41 particles with the Coulomb repulsion 1/r in a periodic 2D cell

41 identical classical particles lie in a periodic cell of area 41, which is a square. They and their images interact by v(r) = 1/r, in a uniform neutralizing background. Enclose e₀, the least value of the energy per particle e.

Bounds, including those on the frustration, are rounded outwards (lower ones down, upper ones up) after allowing for numerical error, which can move even a round value. Gaps come from the printed bounds.

The edges are 6.403, 6.403, and the wave exp(2πik·x) with indices (n₁ n₂) has k² = q/41, where q = n₁² + n₂². Take Ewald's split v = s + w with s = erfc(√π r)/r, and let a hat denote the Fourier transform. Then e = b + ½ Σ s(r) + ½ Σ m ŵ(k). The first sum is over a particle's partners and images, averaged over particles, and the second over k ≠ 0, with m = |Σ exp(2πik·x)|²/1681. The constant is b = [−ŝ(0) − w(0)]/2 = −2. Both sums are nonnegative, so e₀ ≥ −2.0001.

A Bravais lattice fits if its reciprocal basis has integer indices with determinant ±41. The best found are:
basis | q | first three r (partners) | ½ Σ s | ½ Σ m ŵ | e, at most
(5 4) (4 −5) | 41, 41 | 1 (4), 1.414 (4), 2 (4) | 0.024934 | 0.024934 | −1.95013
(1 6) (7 1) | 37, 50 | 0.95 (2), 1.104 (2), 1.22 (2) | 0.02512 | 0.02512 | −1.9497
(3 −5) (7 2) | 34, 53 | 0.911 (2), 1.137 (2), 1.259 (2) | 0.029801 | 0.029801 | −1.9403
(5 −2) (3 7) | 29, 58 | 0.841 (2), 1.189 (2), 1.44 (2) | 0.04443 | 0.04443 | −1.9111
The best of 304 numerical descents is lower by 0.00618. A particle's nearest partners average 0.59 at 0.96–0.98, 4.98 at 1.00–1.16, 0.049 at 1.18, 0.1 at 1.20, 0.1 at 1.23 and 0.1 at 1.30, and its verified energy gives e₀ ≤ −1.95631.

Following Delsarte and Yudin, move a function g(x) = Σ g_k cos(2πk·x)/41 from the first sum to the second. Both stay nonnegative if g lies below s summed over images and g_k ≥ −ŵ(k), and the bound rises by [g₀ − g(0)]/2. Linear programs find g, and Taylor bounds on boxes prove the inequality. Gaps are relative to the 0.0437 between b and the upper bound. Unused waves have g_k = 0, so their ½ Σ m ŵ is dropped, which is listed for the best trial on the same scale. The relaxed (dual) optimum can give an unused wave an impossible m ≤ −0.002, and the first with k² < 5.5 is named.
q up to | waves | lower bound | gap | dropped | violated | seconds
13 | 44 | −1.9952 | 89% | 50% | m(4 0) = −0.21 | 0.1
26 | 88 | −1.9842 | 64% | 49% | m(5 2) = −0.33 | 0.2
45 | 144 | −1.9783 | 50% | 17% | m(7 3) = −0.15 | 0.3
90 | 292 | −1.96045 | 9.5% | under 0.1% | m(9 4) = −0.23 | 0.4
137 | 436 | −1.95995 | 8.3% | under 0.1% | m(9 8) = −0.028 | 0.8
205 | 656 | −1.95993 | 8.3% | under 0.1% | m(12 8) = −0.012 | 0.8
So −1.95993 ≤ e₀ ≤ −1.95631.

Some waves of the best certificate, with m averaged over those related by symmetry (uncertified; 0 means zero within the solvers' tolerance):
indices | number | q | k | ŵ | ŵ + g_k | m, relaxed | m, trial
(1 0) | 4 | 1 | 0.156 | 4.45 | 4.48 | 0 | 1×10⁻⁶
(1 1) | 4 | 2 | 0.221 | 2.63 | 2.64 | 0 | 1×10⁻⁵
(2 0) | 4 | 4 | 0.312 | 1.39 | 1.40 | 0 | 4×10⁻⁶
(4 2) | 8 | 20 | 0.698 | 0.115 | 0.0883 | 0 | 0.00054
(5 1) | 8 | 26 | 0.796 | 0.0577 | 0.0333 | 0 | 0.0002
(5 2) | 8 | 29 | 0.841 | 0.0416 | 0.0188 | 0 | 0.0019
(4 4) | 4 | 32 | 0.883 | 0.0303 | 0.0106 | 0 | 0.0026
(5 3) | 8 | 34 | 0.911 | 0.0247 | 0.00630 | 0 | 0.0061
(6 0) | 4 | 36 | 0.937 | 0.0201 | 0.0031 | 0 | 0.0051
(6 1) | 8 | 37 | 0.950 | 0.0182 | 0.0028 | 0 | 0.012
(6 2) | 8 | 40 | 0.988 | 0.0135 | 0.00054 | 0 | 0.011
(5 4) | 8 | 41 | 1.000 | 0.0122 | 0 | 0.041 | 0.060
(6 3) | 8 | 45 | 1.048 | 0.00825 | 0 | 0.29 | 0.25
(7 0) | 4 | 49 | 1.093 | 0.00562 | 0 | 0.39 | 0.27
(5 5) | 4 | 50 | 1.104 | 0.00511 | 0 | 0.020 | 0.021
(7 1) | 8 | 50 | 1.104 | 0.00511 | 0 | 0.059 | 0.068
(6 4) | 8 | 52 | 1.126 | 0.00423 | 0 | 0.16 | 0.14
(7 2) | 8 | 53 | 1.137 | 0.00385 | 1.7×10⁻⁶ | 0 | 0.0041
(7 3) | 8 | 58 | 1.189 | 0.00241 | 0.00087 | 0 | 0.012
(6 5) | 8 | 61 | 1.220 | 0.00183 | 0.0016 | 0 | 0.0031
(8 0) | 4 | 64 | 1.249 | 0.00139 | 0.0016 | 0 | 0.0001
Over all waves, and from unrounded values, the trial's ½ Σ (ŵ + g_k) m is 55% of the gap, with 5% from (4 2), and its pairs' s − g is the rest.

The infinite triangular crystal has e = −1.960516. This cell provably frustrates it, by between 0.00058 and 0.0043 per particle.